Gap of a valence-bond solid of spins 3/2 and 2

An infinite chain repeats the sites A, B, C, D, E, F, of spins 3/2, 3/2, 2, 2, 2, 2. H = Σhᵢ has 3P(3) on AB, 3P(5/2) + 3P(7/2) on BC, P(3) + P(4) on CD, P(3) + P(4) on DE, 3P(3) + 3P(4) on EF and 3P(5/2) + 3P(7/2) on FA, where P(J) projects two neighbours on total spin J. Bound the bulk gap Δ.

All bounds are rounded outwards (lower ones down, upper ones up). The percentage width comes from the printed bounds, as does the percentage after “at least”, which is rounded down.

The ground state Ω has n = 1, 2, 2, 2, 2, 2 spin-½ singlets on AB, BC, CD, DE, EF, FA, which caps J at 2, 3/2, 2, 2, 2, 3/2, and is unique by the AKLT argument. With x = Sᵢ·Sᵢ₊₁:
AB: J = 0, 1, 2, 3 has x = −15/4, −11/4, −3/4, 9/4, so h = (4x + 15)(4x + 11)(4x + 3)/1920
BC, FA: J = 1/2, 3/2, 5/2, 7/2 has x = −9/2, −3, −1/2, 3, so h = −(2x + 9)(x + 3)(x − 4)/30
CD, DE: J = 0, 1, 2, 3, 4 has x = −6, −5, −3, 0, 4, so h = −(x + 6)(x + 5)(x + 3)(3x − 14)/1260
EF: J = 0, 1, 2, 3, 4 has x = −6, −5, −3, 0, 4, so h = −(x + 6)(x + 5)(x + 3)(3x − 14)/420

Upper bounds. The single mode ΣuᵢSᵢᶻΩ is orthogonal to Ω. Sᵢᶻ raises a bond's total spin J by at most 1, so the bond costs K|uᵢ − uᵢ₊₁|², with K the product of the top J's probability, the mean squared matrix element and the first penalty. Correlations are ⟨SᵢᶻSⱼᶻ⟩ = (Sᵢ+1)(Sⱼ+1)/3 times −n/(n+2) for each bond between.
bond | J: probability | squared element | K | −n/(n+2)
AB | 0: 1/6, 1: 5/12, 2: 5/12 | 2 → 3: 7/20 | 7/16 | −1/3
BC | 1/2: 1/2, 3/2: 1/2 | 3/2 → 5/2: 7/10 | 21/20 | −1/2
CD | 0: 1/5, 1: 9/20, 2: 7/20 | 2 → 3: 4/5 | 7/25 | −1/2
DE | 0: 1/5, 1: 9/20, 2: 7/20 | 2 → 3: 4/5 | 7/25 | −1/2
EF | 0: 1/5, 1: 9/20, 2: 7/20 | 2 → 3: 4/5 | 21/25 | −1/2
FA | 1/2: 1/2, 3/2: 1/2 | 3/2 → 5/2: 7/10 | 21/20 | −1/2
For uᵢ = (−1)ⁱ a cell has energy 63/4 and squared norm 2239/57, so Δ ≤ 3591/8956. Multiplying uᵢ by 1, 0, 1, 4, 1, 0 on A, B, C, D, E, F changes these to 6951/400 and 82427/1140, so Δ ≤ 0.241. Optimizing a plane wave that alters Ω's matrix-product tensors on 1, 2, 3 sites (31, 135, 547 parameters, 1 s) gives Δ ≤ 0.239, 0.208, 0.203 at a phase per cell of 0. On 2 sites, waves with Sᶻ = 0, 1, 2 give 0.208, 0.208, 0.594.

On three sites the penalized spins of the two bonds overlap by 6j symbols. The lowest sectors of h₁ + h₂ with several states in which both bonds can be penalized:
sites | total spin | bond spins | overlaps | least nonzero level
ABC | 1 | 3 × 5/2 | [[√2/10]] | 50E² − 300E + 441 = 0, E = (30 − 3√2)/10
ABC | 2 | 3 × 5/2,7/2 | [[3√21/35,√7/35]] | 9/5
ABC | 3 | 3 × 5/2,7/2 | [[9√7/35,√70/35]] | (E − 3)(25E² − 150E + 108) = 0, E = (15 − 3√13)/5
BCD | 3/2 | 5/2,7/2 × 3 | [[3√21/35], [√7/35]] | (E − 3)(25E² − 100E + 63) = 0, E = (10 − √37)/5
BCD | 5/2 | 5/2,7/2 × 3,4 | [[13√14/70,3√30/70], [3√42/70,√10/70]] | 875E⁴ − 7000E³ + 17630E² − 14520E + 3024 = 0, E = 0.3130
BCD | 7/2 | 5/2,7/2 × 3,4 | [[2√105/35,4/7], [√70/14,√6/14]] | (E − 4)(35E² − 140E + 99) = 0, E = (70 − √1435)/35
CDE | 2 | 3,4 × 3,4 | [[1/2,3√7/70], [3√7/70,1/70]] | (175E² − 260E + 84)(175E² − 440E + 264) = 0, E = (26 − 2√22)/35
CDE | 3 | 3,4 × 3,4 | [[7/10,√21/14], [√21/14,1/14]] | (35E² − 43E + 6)(35E² − 97E + 60) = 0, E = (43 − √1009)/70
CDE | 4 | 3,4 × 3,4 | [[1/2,√77/14], [√77/14,3/14]] | 5/7
DEF | 2 | 3,4 × 3,4 | [[1/2,3√7/70], [3√7/70,1/70]] | 30625E⁴ − 245000E³ + 648400E² − 633600E + 199584 = 0, E = 0.6482
DEF | 3 | 3,4 × 3,4 | [[7/10,√21/14], [√21/14,1/14]] | 1225E⁴ − 9800E³ + 24343E² − 18972E + 3240 = 0, E = 0.2353
DEF | 4 | 3,4 × 3,4 | [[1/2,√77/14], [√77/14,3/14]] | (E − 4)(49E² − 196E + 135) = 0, E = (14 − √61)/7
EFA | 3/2 | 3 × 5/2,7/2 | [[3√21/35,√7/35]] | 9/5
EFA | 5/2 | 3,4 × 5/2,7/2 | [[13√14/70,3√42/70], [3√30/70,√10/70]] | 875E⁴ − 10500E³ + 42390E² − 65340E + 27216 = 0, E = 0.6468
EFA | 7/2 | 3,4 × 5/2,7/2 | [[2√105/35,√70/14], [4/7,√6/14]] | (E − 6)(35E² − 210E + 297) = 0, E = (105 − 3√70)/35
FAB has the same least levels as ABC.
Over all sectors, listed or not, the nonzero levels are at least 0.8366 on ABC and FAB; 0.313 on BCD; 0.1605 on CDE; 0.2352 on DEF; 0.6467 on EFA. As H² ≥ Σ(hᵢ + hᵢ₊₁)² − Σhᵢ², and h² is at most its largest weight times h, H² ≥ γH holds with γ, set by EF, equal to 0.2352 + 0.6467 − 3, which is not positive.

Lower bounds. Let εₘ be the least nonzero level of m consecutive terms with open ends. Terms more than 1 apart commute, so their products are ≥ 0, and ‖h‖ ≤ 3. Squaring the block and adding its translates, as Knabe did, then gives Δ ≥ (mεₘ − 3)/(m − 1), which no length below makes positive. More flexibly, a semidefinite program makes Σᵢⱼhᵢhⱼ/(m − |i − j|) − γΣhᵢ/m + Y⊗1 − 1⊗Y ≥ 0 on the block, where Y acts on the excited states of m − 1 terms, within each total spin. Over all translates Y cancels and only distant products are missing, so H² ≥ γH and Δ ≥ γ.
m | largest matrix | εₘ ≥ | its total spin and sites | unknowns in Y | γ | seconds
2 | 5 | 0.1605 | 3, CDE | 11 | fails (≈ −1.1) | 0.09
3 | 17 | 0.1721 | 1, CDEF | 158 | 0.0171 | 0.5
4 | 60 | 0.1892 | 5/2, BCDEF | 2289 | 0.169 | 6
5 | 216 | 0.1947 | 1, ABCDEF | – | not run | 0.9

What mattered at m = 3. Each version of that inequality is limited by a worst block state (uncertified), whose products at distance 0, 1, … add up to about the best γ, in units of its energy. With Y = 0 it has 35, 44, 21% of its energy on successive terms, whereas Y forces equal shares, on average over where the block starts.
version | % of its energy in the leading parts of h | products by distance | γ
Y = 0 | EF(3): 44, DE(3): 32, FA(5/2): 18, FA(7/2): 3, the rest: 3 | 2.304, −2.935, 0.295 | none
no products beyond distance 1 | FA(5/2): 20, AB(3): 19, EF(3): 15, DE(3): 14, the rest: 32 | 2.425, −2.971 | none
full | DE(3): 36, CD(3): 34, EF(3): 10, BC(5/2): 7, the rest: 13 | 1.5653, −1.6812, 0.1331 | 0.0171

So 0.169 ≤ Δ ≤ 0.203, a width of 17% of the upper bound. The bound from the best explicit u above is too high by at least 18%.